Casimir bounds for Fe₁₃ as a 13-site fragment of the honeycomb lattice

All 13 sites are Fe³⁺ (s = 5/2). H = Σ J Sᵢ·Sⱼ over 15 bonds (model values, cm⁻¹):
J = 60 on 1–2, 1–4, 2–5, 3–4, 3–6, 4–7, 5–8, 6–9, 7–8, 7–10, 8–11, 9–10, 10–12, 11–13, 12–13
Bound E₀, the lowest of its 1.3×10¹⁰ energies, by splitting H into solvable pieces.

Bounds are rounded outwards (lower ones down, upper ones up). Gaps, the slack and its shares come from the printed numbers.

If H is a sum of pieces, E₀ is at least the sum of their lowest eigenvalues. S(A) sums the spins on the sites A, so S(A)² = Σ s(s+1) + 2Σ Sᵢ·Sⱼ. Two such spins of sizes a and b, coupled to c (written a ⊗ b → c), have S(A)·S(B) = [c(c+1) − a(a+1) − b(b+1)]/2. Images are under the 6 symmetries generated by (1 3)(2 6)(5 9)(8 10)(11 12) and (1 5)(3 11)(4 8)(6 13)(9 12).

Minimizing each bond, E₀ ≥ −15×60×(5/2)×(5/2 + 1) = −7875. That would need S₄·S(1,3,7) = −3×8.75 = −26.25, below its minimum −21.25.

A star is a site with some of its neighbours. A linear program shares the couplings among stars:
  60 S₄·S(1,3,7) ≥ −60×(5/2)×(15/2 + 1) = −1275; likewise S₈·S(5,7,11) and S₁₀·S(7,9,12)
  60 S₂·S(1,5) ≥ −60×(5/2)×(5 + 1) = −900; likewise S₆·S(3,9) and S₁₃·S(11,12)
So E₀ ≥ −3×1275 − 3×900 = −6525.

Any state's mean energy bounds E₀ from above. A collinear state with 2, 4, 6, 8, 10, 13 down satisfies every bond and gives −15×375 = −5625. In a coupled state Sᵢ acts as gᵢS(A) (projection theorem), with g = 1 at first. Joining A to B adds the energy K times the product S(A)·S(B), where K = Σ J gᵢgⱼ over the bonds between them:
  Align S(1,5) to 5: g = 1/2.
  Align S(3,9) to 5: g = 1/2.
  Align S(4,8) to 5: g = 1/2.
  Align S(11,12) to 5: g = 1/2.
  S(1,5) with S₂, 5 ⊗ 5/2 → 5/2: product (8.75 − 30 − 8.75)/2 = −15, K = 2×60×(1/2) = 60, energy −900; g scales by (30 − 15)/8.75 = 12/7 and −5/7.
  S(11,12) with S₁₃, 5 ⊗ 5/2 → 5/2: product (8.75 − 30 − 8.75)/2 = −15, K = 2×60×(1/2) = 60, energy −900; g scales by (30 − 15)/8.75 = 12/7 and −5/7.
  S(3,9) with S₆, 5 ⊗ 5/2 → 5/2: product (8.75 − 30 − 8.75)/2 = −15, K = 2×60×(1/2) = 60, energy −900; g scales by (30 − 15)/8.75 = 12/7 and −5/7.
  S(3,6,9) with S(11,12,13), 5/2 ⊗ 5/2 → 5: product (30 − 8.75 − 8.75)/2 = 6.25, K = 0, energy 0; g scales by 1/2 and 1/2.
  S(3,6,9,11,12,13) with S₇, 5 ⊗ 5/2 → 15/2: product (63.75 − 30 − 8.75)/2 = 12.5, K = 0, energy 0; g scales by (30 + 12.5)/63.75 = 2/3 and 1/3.
  S(3,6,7,9,11,12,13) with S₁₀, 15/2 ⊗ 5/2 → 5: product (30 − 63.75 − 8.75)/2 = −21.25, K = 60×(1/3) + 2×60×(2/7) = 380/7, energy −8075/7; g scales by (63.75 − 21.25)/30 = 17/12 and −5/12.
  S(1,2,5) with S(3,6,7,9…13), 5/2 ⊗ 5 → 15/2: product (63.75 − 8.75 − 30)/2 = 12.5, K = 0, energy 0; g scales by (8.75 + 12.5)/63.75 = 1/3 and 2/3.
  S(1,2,3,5,6,7,9…13) with S(4,8), 15/2 ⊗ 5 → 5/2: product (8.75 − 63.75 − 30)/2 = −42.5, K = 2×60×(2/7)×(1/2) + 2×60×(17/63)×(1/2) + 2×60×(17/54)×(1/2) = 470/9, energy −19975/9.
So E₀ ≤ −3×900 − 8075/7 − 19975/9 < −6073.0, with S = 5/2.

method | certified E₀ | relative gap to −6323.9
15 bonds | ≥ −7875.0 | 25%
+ 25 stars | ≥ −6525.0 | 3.2%
+ mixtures of S(A)², S(B)², S(A)·S(B) on pairs, ≤ 6 connected sites, stars or bicliques (0.1 s) | ≥ −6525.0 | 3.2%
SDP, ⟨O†O⟩ ≥ 0 for O linear in the spins (17 moments, <0.1 s) | ≥ −7875.1 | 25%
SDP, O quadratic (566 moments, 0.6 s) | ≥ −6339.0 | 0.24%
collinear | ≤ −5625.0 | 11%
coupled | ≤ −6073.0 | 4.0%
matrix-product state (80 multiplets kept, S = 5/2, 4 s) | ≤ −6323.9 | 0

Uncertified ⟨Sᵢ·Sⱼ⟩, averaged over images, in the matrix-product state (coupled state in brackets): −7.29 (−7.50) on 1–2, −6.91 (−5.96) on 1–4, −6.73 (−6.82) on 4–7. The last split's slack, −6323.9 + 6525 = 201.1, divides among its pieces by how far their means in that state (from unrounded correlations) exceed their minima:
piece | mean | minimum | share with images
60 S₄·S(1,3,7) | −1233 | −1275 | 63%
60 S₂·S(1,5) | −875 | −900 | 37%